Handy–Bessis bounds for the potential 6r + r² + r⁶ (three dimensions, ℓ = 0)

A particle in three dimensions has H = ½p² + V(r), with V = 6r + r² + r⁶ and ħ = m = 1. Its angular momentum is ℓ = 0. Bound the lowest level of this sector, E₀.

Bounds, including derived ones, are rounded outwards (lower ones down, upper ones up). Widths and widening factors come from the printed numbers.

The reduced radial function u obeys −0.5u″ + Uu = Eu, with U = V, and vanishes at the origin like r. The lowest state has no node, so μₜ = ∫rᵗ Gu dr, with G = r, are the moments of a positive measure. For a test function Gh, (H − E)Gh = GR with
  R = −0.5h″ − r⁻¹h′ + (r⁶ + r² + 6r − E)h.
At E = E₀, ∫GRu dr = 0. Taking h = rᵗ gives
  μₜ₊₆ + μₜ₊₂ + 6μₜ₊₁ − Eμₜ − 0.5t(t + 1)μₜ₋₂ = 0
With μ₀ = 1, in terms of E, μ₁, μ₋₁, μ₂, μ₃, μ₄ and μ₅,
  μ₆ = E − 6μ₁ − μ₂
  μ₇ = Eμ₁ + μ₋₁ − 6μ₂ − μ₃
  μ₈ = 3 + Eμ₂ − 6μ₃ − μ₄
  μ₉ = 6μ₁ + Eμ₃ − 6μ₄ − μ₅

Their Hankel matrix must be positive, also when weighted by r⁻¹. For instance,
  μ₄μ₆ − μ₅² = Eμ₄ − 6μ₁μ₄ − μ₂μ₄ − μ₅² ≥ 0
  μ₅μ₇ − μ₆² = −E² + 12Eμ₁ + 2Eμ₂ − 36μ₁² − 12μ₁μ₂ + Eμ₁μ₅ − μ₂² − 6μ₂μ₅ − μ₃μ₅ + μ₅μ₋₁ ≥ 0
Where that fails, some h has R > 0, which the integral above forbids at E₀. At E = 6,
  h = r² − 2.8r + 2.08
  h′ = 2r − 2.8
  h″ = 2
  R = r⁸ − 2.8r⁷ + 2.08r⁶ + r⁴ + 3.2r³ − 20.72r² + 29.28r − 15.48 + 2.8r⁻¹
R is positive for r > 0, with minimum 0.053 at r ≈ 0.479. As h > 0 too, the local energy E + R/h exceeds E, and E₀ > 6 (Barta).
At E = 7.4,
  h = r⁴ − 3.8r³ + 4.2r² − 0.1r − 1.47
  h′ = 4r³ − 11.4r² + 8.4r − 0.1
  h″ = 12r² − 22.8r + 8.4
  R = r¹⁰ − 3.8r⁹ + 4.2r⁸ − 0.1r⁷ − 0.47r⁶ + 2.2r⁵ − 26r⁴ + 53.22r³ − 43.15r² + 14.72r − 1.722 + 0.1r⁻¹
R is positive for r > 0, with minimum 0.016 at r ≈ 0.708. Here h changes sign at r ≈ 1.28. Kept only where h < 0, so that hR < 0, the test function is a trial state of energy below E, so E₀ < 7.4.
The table has the best bounds found as more moments are used, each with an exactly checked h. Diagonalization guides the search for E. The interval's width is relative to the first excitation energy in this sector, E₁ − E₀ ≈ 7.75.

moments up to | matrix size | E₀ | width | seconds
r⁶ | 4 | ≥ −0.1 | — | 0.05
r⁸ | 5 | ≥ 6.1 | — | 0.07
r¹⁰ | 6 | [6.1, 7.30] | 0.15 | 0.07
r¹² | 7 | [6.88, 7.04] | 0.021 | 0.1
r¹⁴ | 8 | [6.9483, 6.968] | 0.0025 | 0.1
r¹⁶ | 9 | [6.9494, 6.9531] | 4.8×10⁻⁴ | 0.2
r²⁰ | 11 | [6.951682, 6.951732] | 6.5×10⁻⁶ | 0.3
r²⁴ | 13 | [6.9517176, 6.95171989] | 3.0×10⁻⁷ | 0.4

With moments up to r¹²: leaving out the matrix weighted by r⁻¹ widens the interval to [−2.1, 8.6], by a factor of 67. Any positive factor may multiply both the measure and the test function, which changes the recursion. With moments up to r¹², and factors scaled to the diagonalized state's size:

factor | E₀ | width
exp(−r) | [6.9478, 7.01] | 0.0080
exp(−3r) | [6.930, 7.01] | 0.010
exp(−7r) | [6.78, 7.10] | 0.041
exp(−0.8r²) | [6.937, 6.964] | 0.0035
exp(−2r²) | [6.935, 6.957] | 0.0028
exp(−5r²) | [−16.7, 7.6] | 3.1

With the factor exp(−2r²),
  R = −0.5h″ + (4r − r⁻¹)h′ + (r⁶ − 7r² + 6r + 6 − E)h
  μₜ₊₆ − 7μₜ₊₂ + 6μₜ₊₁ + [2(2t + 3) − E]μₜ − 0.5t(t + 1)μₜ₋₂ = 0
At E = 6.8,
  h = r² − 0.7r + 2.7
  h′ = 2r − 0.7
  h″ = 2
  R = r⁸ − 0.7r⁷ + 2.7r⁶ − 7r⁴ + 10.9r³ − 15.9r² + 13.96r − 5.16 + 0.7r⁻¹
R is positive for r > 0, with minimum 0.15 at r ≈ 0.829. Also h > 0, so E₀ > 6.8.
At E = 7,
  h = r⁴ − 2r³ + 0.9r² − 0.12r − 2.1
  h′ = 4r³ − 6r² + 1.8r − 0.12
  h″ = 12r² − 12r + 1.8
  R = r¹⁰ − 2r⁹ + 0.9r⁸ − 0.12r⁷ − 9.1r⁶ + 20r⁵ − 3.3r⁴ − 15.76r³ + 10.28r² − 0.96r − 0.6 + 0.12r⁻¹
R is positive for r > 0, with minimum 0.016 at r ≈ 0.662. Here h changes sign at r ≈ 1.87, so E₀ < 7.

moments up to | E₀ with this factor | width | seconds
r⁶ | ≥ 5.8 | — | 0.06
r⁸ | [6.85, 7.7] | 0.11 | 0.07
r¹⁰ | [6.85, 6.982] | 0.017 | 0.1
r¹² | [6.935, 6.957] | 0.0028 | 0.09
r¹⁴ | [6.9512, 6.9542] | 3.9×10⁻⁴ | 0.1
r¹⁶ | [6.95149, 6.95198] | 6.3×10⁻⁵ | 0.2
r²⁰ | [6.9517171, 6.951732] | 1.9×10⁻⁶ | 0.3
r²⁴ | [6.95171914, 6.95171957] | 5.5×10⁻⁸ | 0.4

Perturbation theory about the Coulomb potential −3/r, whose lowest state is r exp(−3r), multiplies that state by 1 + h₁ + h₂ + …, with
  h₁ = (51030r − 21350r² − 4340r³ − 2205r⁴ − 1764r⁵ − 1260r⁶ − 810r⁷)/17010
Its partial sums, of the terms as rounded, compare with the best bounds on E₀ as follows.

order | energy term | sum | (sum − nearer bound)/(E₁ − E₀)
0 and 1 | 1339/162 ≈ 8.27 | 8.27 | 0.17
2 | ≈ −7.40 | 0.87 | −0.78
3 | ≈ 1064.79 | 1065.66 | 140

Let E* be the lowest level for ℓ = 1. With test functions r² exp(−2r²) h,
  R = −0.5h″ + (4r − 2r⁻¹)h′ + (r⁶ − 7r² + 6r + 10 − E)h
  μₜ₊₆ − 7μₜ₊₂ + 6μₜ₊₁ + [2(2t + 5) − E]μₜ − 0.5t(t + 3)μₜ₋₂ = 0
  μ₆ = −10 + E − 6μ₁ + 7μ₂
  μ₇ = −14μ₁ + Eμ₁ + 2μ₋₁ − 6μ₂ + 7μ₃
  μ₈ = 5 − 18μ₂ + Eμ₂ − 6μ₃ + 7μ₄
At E = 10.4,
  h = r² − 0.5r + 3
  h′ = 2r − 0.5
  h″ = 2
  R = r⁸ − 0.5r⁷ + 3r⁶ − 7r⁴ + 9.5r³ − 16.4r² + 16.2r − 6.2 + r⁻¹
R is positive for r > 0, with minimum 0.32 at r ≈ 0.872. Also h > 0, so E* > 10.4.
At E = 10.76,
  h = r⁴ − 2r³ + r² − 0.27r − 1.88
  h′ = 4r³ − 6r² + 2r − 0.27
  h″ = 12r² − 12r + 2
  R = r¹⁰ − 2r⁹ + r⁸ − 0.27r⁷ − 8.88r⁶ + 20r⁵ − 3.76r⁴ − 14.59r³ + 4.78r² + 5.8452r − 3.5712 + 0.54r⁻¹
R is positive for r > 0, with minimum 0.0045 at r ≈ 0.813. Here h changes sign at r ≈ 1.84, so E* < 10.76.
Moments up to r²⁴ put E* in [10.72762389, 10.7276248], and E* − E₀ in [3.77590432, 3.77590566].